# Second-order perturbation theory made rigorous with dressed annihilators: one C–N σ bond and one N–N σ bond of methylhydrazine with its N2–N3 bond stretched to 1.65 Å

Methylhydrazine (CH₆N₂, SMILES CNN, with its heavy atoms numbered from the left), with its N2–N3 bond stretched from 1.42 to 1.65 Å. Bond lengths in Å: C–N2 1.45. We keep 4 electrons in 4 localized RHF/cc-pVDZ orbitals, and freeze the other 22. Filled in the mean field: 1 = σ(N2–N3), 2 = σ(C–N2). Empty: 3 = σ*(N2–N3), 4 = σ*(C–N2).

H = Σ h_pq E_pq + ½ Σ (pq|rs) (E_pq E_rs − δ_qr E_ps), where E_pq = a†_p↑ a_q↑ + a†_p↓ a_q↓. It is defined by these rounded integrals, in millihartree, with h_pq = h_qp and (pq|rs) = (qp|rs) = (rs|pq). Any others are zero.
h11 = −2115, h22 = −2435, h33 = −1558, h44 = −1351, h12 = −138, h13 = −249, h14 = 29, h23 = −50, h24 = 243, h34 = 44
(11|11) = 641, (11|22) = 428, (11|33) = 619, (11|44) = 401, (22|22) = 764, (22|33) = 453, (22|44) = 671, (33|33) = 649, (33|44) = 429, (44|44) = 652
(12|12) = 22, (13|13) = 189, (14|14) = 16, (23|23) = 24, (24|24) = 166, (34|34) = 22
(11|12) = 34, (11|14) = 6, (11|23) = 31, (11|24) = −96, (11|34) = −7, (22|12) = 4, (22|13) = 135, (22|14) = −26, (22|23) = −2, (22|24) = −61, (22|34) = 4, (33|12) = 24, (33|13) = 9, (33|14) = 10, (33|23) = 22, (33|24) = −117, (33|34) = 2, (44|12) = −2, (44|13) = 125, (44|14) = −21, (44|23) = −6, (44|24) = −24, (44|34) = 9
(12|13) = 10, (12|14) = −11, (12|23) = 21, (12|24) = −17, (12|34) = −16, (13|14) = −8, (13|24) = −57, (13|34) = 14, (14|23) = −13, (14|24) = −11, (14|34) = 15, (23|24) = −7, (23|34) = −20, (24|34) = −10

Proved bounds are rounded outwards, and the gaps between them come from the printed numbers. Means, estimates and other approximate numbers below are rounded one at a time, so a list of them can miss its exact total in the last digit, and one that shows as zero may just be small.

The aim is to bound the lowest energy E of 4 electrons from below. The plan, which follows Hastings, is to square operators that annihilate the ground state to first order in the repulsion. Write E12 for E_pq with p = 1 and q = 2, n1 = E11, T12 = E12 + E21, a1 = a_1↑ and |A|² = A†A.

## Normal order about the mean field

The mean-field determinant Φ = |2200⟩ has the energy −6027, which is worked out below. Let i and j run over its filled orbitals and a and b over its empty ones, and count holes and excited electrons by x1 = 2 − n1, x2 = 2 − n2, x3 = n3 and x4 = n4. Then
H = −6027 + F + V + V† + W,
where V = ½ Σ (ia|jb) E_ai E_bj excites two electrons:
V = 94.5 E31² − 8 E31E41 − 57 E31E42 + 8 E41² − 13 E41E32 − 11 E41E42 + 12 E32² − 7 E32E42 + 83 E42²
W is the rest of the repulsion, written with operators X_pq (p ≤ q) that give zero on Φ: the de-excitations E_ia, the T_ij and T_ab, and δn_p, which is n_p less its value in Φ. It is Σ (pq|rs) X_pq† X_rs, with a factor ½ on each term in which neither X is a de-excitation. That leaves a one-electron operator F. It is the Fock operator, measured from Φ,
640 x1 + 837 x2 + 373 x3 + 611 x4 − 100 T12 + T24 + 53 T34
less the self-repulsion that W gives to a single hole or excited electron, which is ½ Σ_k (ik|kj) or ½ Σ_c (ac|cb), summed over the orbitals on its own side:
F = 308.5 x1 + 444 x2 + 37.5 x3 + 274 x4 − 81 T12 + T24 + 47.5 T34

## A trial state

H is small enough to diagonalize numerically, so we use the ground state and its energy to choose a short trial state, allowing up to seven configurations and 26 determinants in all. For an upper bound, mix these configurations, where |↑↓02⟩ means a†_1↑ a†_2↓ a†_4↑ a†_4↓ acting on the vacuum, and so on:
φ1 = |2200⟩
φ2 = |0220⟩
φ3 = |2002⟩
φ4 = |↑↑↓↓⟩ + |↑↓↑↓⟩ − 2|↑↓↓↑⟩ − 2|↓↑↑↓⟩ + |↓↑↓↑⟩ + |↓↓↑↑⟩
φ5 = |0022⟩
φ6 = |↑↓02⟩ − |↓↑02⟩
φ7 = |02↑↓⟩ − |02↓↑⟩
The determinant |2200⟩ has the energy −2·2115 − 2·2435 + 641 + 764 + 4·428 − 2·22 = −6027. By the Slater–Condon rules, the lower triangle of ⟨φi|H + 6027|φj⟩ is
φ1: 0
φ2: 189, 1218
φ3: 166, 0, 1960
φ4: 342, 246, 246, 20742
φ5: 0, 166, 189, 342, 3182
φ6: 22, 0, −194, 342, 0, 3678
φ7: −16, 122, 0, −606, 14, 50, 3042
Take ψ = 200 φ1 − 30 φ2 − 17 φ3 − 3 φ4 + 3 φ5 − 2 φ6 + 2 φ7. Then ⟨ψ|H + 6027|ψ⟩ = −1935394 and ⟨ψ|ψ⟩ = 41322, so E ≤ −6027 − 1935394/41322 ≤ −6073.8.

For comparison, second-order perturbation theory lowers the energy by Σ (ia|jb)(2 (ia|jb) − (ib|ja))/(ε_a + ε_b − ε_i − ε_j). With the diagonal of the Fock matrix as ε, and one term for each set of orbitals, that is 35721/2026 + 128/2264 + 10708/2461 + 256/2502 + 242/2699 + 576/2420 + 98/2658 + 27556/2896 ≈ 32.0. It is an estimate, and not a bound in either direction.

## Dropping the rest of the repulsion

W gives zero on Φ, so dropping it costs nothing at first order. But it has to be nonnegative, and the factor ½, or the rounding of the integrals, can spoil that. Here T12² has the coefficient 11, |E23|² has 24 and each of their cross terms 21, whose square is more than the product. Add a little of some |X|², and pay for that out of F, using |E_ia|² ≤ x_i + x_a, δn_p² ≤ 2 x_p, and T_pq² ≤ 2 x_p + 2 x_q for two filled or two empty orbitals. Where W has some to spare, it can give to F instead, because an integer q has q² ≥ ±q. We tune these amounts numerically for the best bound, together with the weights of the squares in the next section.

Since the δn add up to zero, δn4 can be eliminated, and an exact Cholesky factorization of the coefficients then shows that
W + 13 δn4² + 9 T12² + 9|E14|² + 17|E23|² + 7 T34² − 16 δn1² − 15 δn2² ≥ 0.
The terms after W are at most 11 x1 + 20 x2 + 31 x3 + 49 x4, which comes out of F.

## Dressing the annihilators

To first order the ground state is (1 − ½ Σ t_iajb E_ai E_bj) Φ, for some amplitudes t. To that order it is annihilated by a_a + θ_a and by a_i† + θ_i, where
θ_a = Σ t_iajb a_i E_bj (summed over i, j, b) and θ_i = −Σ t_iajb a_a† E_bj (summed over a, j, b).
Square each of these with a weight w_p, and add its partner w_p |θ_p†|², and the same for spin down. The squares contain w_p x_p, which comes out of F. Their cross terms add up to exactly V + V† if
t_iajb = (ia|jb)/(w_i + w_a + w_j + w_b).
What remains is the anticommutator w_p (θ†θ + θθ†), in which the partner has cancelled the terms with six fermion operators. To bound it, expand θ = Σ c_m m, where each m is a different product of three operators that create holes or excited electrons. Each m†m + mm† is at most 1. If m and m′ have no factor in common, m† anticommutes with m′. If they share one or two factors, their cross terms are at most ½ |c c′| or |c c′| times the number of holes and excited electrons in the spin orbitals that they don't share.

The constants add up to the second-order formula with w_a in place of ε_a and −w_i in place of ε_i, so the weights should be as large as F allows. Its coefficients of x, after paying for W, are (297.5, 424, 6.5, 225). There are as many holes as excited electrons, so a chemical potential can move any amount from one side to the other. Only the sums w_i + w_a matter, and the tightest limit is about w1 + w3 ≤ 304. It can be worth exceeding a limit, but then the leftover one-electron operator goes negative, and that is paid for below. To avoid that, some must also be kept back for the cross terms, and a term b T_pq between two filled or two empty orbitals needs the amounts kept back from them to have a product of about b² or more. We alternate between tuning and adjusting what is kept back for the cross terms, and stop after three adjustments. Tuning the weights numerically, together with the changes to W, gives
w1 = 81, w2 = 92, w3 = 81, w4 = 229
The second-order formula then gives 35721/324 + 128/472 + 10708/483 + 256/620 + 242/631 + 576/346 + 98/494 + 27556/642 ≈ 178.3.
With Σ for the sum over the two spins, and rounding up,
θ1 = −(189/324) a3†E31 + (8/472) a3†E41 + (57/483) a3†E42 + (8/472) a4†E31 − (16/620) a4†E41 + (13/483) a4†E32 + (11/631) a4†E42
81 Σ (θ1†θ1 + θ1θ1†) ≤ 59.1 + 6.3 x1 + 7.5 x2 + 9.7 x3 + 10.3 x4
θ2 = (13/483) a3†E41 − (24/346) a3†E32 + (7/494) a3†E42 + (57/483) a4†E31 + (11/631) a4†E41 + (7/494) a4†E32 − (166/642) a4†E42
92 Σ (θ2†θ2 + θ2θ2†) ≤ 17.6 + 5.7 x1 + 4.4 x2 + 7.9 x3 + 7.1 x4
θ3 = (189/324) a1E31 − (8/472) a1E41 − (57/483) a1E42 − (13/483) a2E41 + (24/346) a2E32 − (7/494) a2E42
81 Σ (θ3†θ3 + θ3θ3†) ≤ 59.8 + 10.5 x1 + 11.2 x2 + 7.2 x3 + 8.5 x4
θ4 = −(8/472) a1E31 + (16/620) a1E41 − (13/483) a1E32 − (11/631) a1E42 − (57/483) a2E31 − (11/631) a2E41 − (7/494) a2E32 + (166/642) a2E42
229 Σ (θ4†θ4 + θ4θ4†) ≤ 42 + 16.7 x1 + 14.8 x2 + 13.4 x3 + 9.7 x4

Subtracting all this leaves the one-electron operator
177.3 x1 + 294.1 x2 − 112.7 x3 − 39.6 x4 − 81 T12 + T24 + 47.5 T34
It is zero in Φ. Filling the lowest eigenvectors of its matrix, with their eigenvalues bounded in exact arithmetic, shows that it is never below −0.8. Hence
E ≥ −6027 − 59.1 − 17.6 − 59.8 − 42 − 0.8 = −6206.3

The lower bound is at most 132.5 below the upper bound. Evaluating each nonnegative part in ψ shows where that slack lies.

| part | slack |
| --- | --- |
| the squares of the dressed operators | 93.7 |
| their partners | 3.2 |
| the bounds on the anticommutators | 5.5 |
| the dropped W, and the bounds on the terms added to it | 22.1 |
| the leftover one-electron operator | 7.9 |
| rounding of the total and of the rows above | 0.1 |

## Dressing the de-excitations too

The squares would vanish on the ground state, to first order, if their amplitudes were right. But moving the pair from 1 to 3 has t ≈ 0.58, against 0.15 in ψ, because its denominator is too small. The dropped W contains (ia|ia) |E_ia|², which repels the state in which both electrons have moved from i to a. So keep a part k |E_ia|² back from W, and dress it as well. Between the occupations (2, 0) and (0, 2) of i and a, |E_ia|² + t (E_ai² + E_ia²) + 2t² is at least the square 2 (t, 1)ᵀ(t, 1), and elsewhere it is nonnegative. That adds 2k to the denominator D = 2 w_i + 2 w_a of this one amplitude. If all of K = (ia|ia) could be kept, the gain would be K²/D − K²/(D + 2K).

| i → a | K | D | estimated gain |
| --- | --- | --- | --- |
| 1 → 3 | 189 | 324 | 59.4 |
| 1 → 4 | 16 | 620 | 0.0 |
| 2 → 3 | 24 | 346 | 0.2 |
| 2 → 4 | 166 | 642 | 14.6 |

But the more is kept, the more it costs to keep the rest of W nonnegative. In this step we consider only the de-excitations whose estimated gains are over 8% of the largest, and at most the first four of those. Try it for 1 → 3 and 2 → 4. Tuning everything again keeps little or nothing for 2 → 4, so leave that one out and tune once more. That gives k = 28 for 1 → 3.

Since the δn add up to zero, δn4 can be eliminated, and an exact Cholesky factorization of the coefficients then shows that
W − 28|E13|² + 21 δn4² + 6 T12² + 11|E14|² + 22|E23|² + 6 T34² − 15 δn1² − 24 δn2² ≥ 0.
Apart from those kept back, the terms after W are at most 8 x1 + 10 x2 + 34 x3 + 65 x4, which comes out of F.

The weights from the same tuning are
w1 = 81, w2 = 116, w3 = 81, w4 = 227
for which the second-order formula gives 35721/380 + 128/470 + 10708/505 + 256/616 + 242/651 + 576/394 + 98/540 + 27556/686 ≈ 158.1.
With the new denominators in the θ,
81 Σ (θ1†θ1 + θ1θ1†) ≤ 43.8 + 5.2 x1 + 6.3 x2 + 8.2 x3 + 8.8 x4
116 Σ (θ2†θ2 + θ2θ2†) ≤ 19.5 + 6.4 x1 + 4.9 x2 + 8.6 x3 + 7.8 x4
81 Σ (θ3†θ3 + θ3θ3†) ≤ 44.2 + 8.5 x1 + 9.1 x2 + 5.9 x3 + 7.1 x4
227 Σ (θ4†θ4 + θ4θ4†) ≤ 36.9 + 15.1 x1 + 13.4 x2 + 12 x3 + 8.7 x4
28 (|E13|² + (189/380)(E31² + E13²)) ≥ −13.9

Subtracting all this leaves the one-electron operator
184.3 x1 + 284.3 x2 − 112.2 x3 − 50.4 x4 − 81 T12 + T24 + 47.5 T34
It is zero in Φ. Filling the lowest eigenvectors of its matrix, with their eigenvalues bounded in exact arithmetic, shows that it is never below −0.1. Hence
E ≥ −6027 − 43.8 − 19.5 − 44.2 − 36.9 − 13.9 − 0.1 = −6185.4

The lower bound is at most 111.6 below the upper bound. Evaluating each nonnegative part in ψ shows where that slack lies.

| part | slack |
| --- | --- |
| the squares of the dressed operators | 69.0 |
| their partners | 2.5 |
| the bounds on the anticommutators | 4.9 |
| the dressed E13 | 7.1 |
| the dropped W, and the bounds on the terms added to it | 20.8 |
| the leftover one-electron operator | 7.2 |
| rounding of the total and of the rows above | 0.1 |

## Result

So −6185.4 ≤ E ≤ −6073.8 is proved for this Hamiltonian. The window is 111.6 millihartree wide, against the 46.8 by which the upper bound lies below the mean-field determinant. Diagonalizing in floating point gives E ≈ −6074.6, which isn't part of the proof.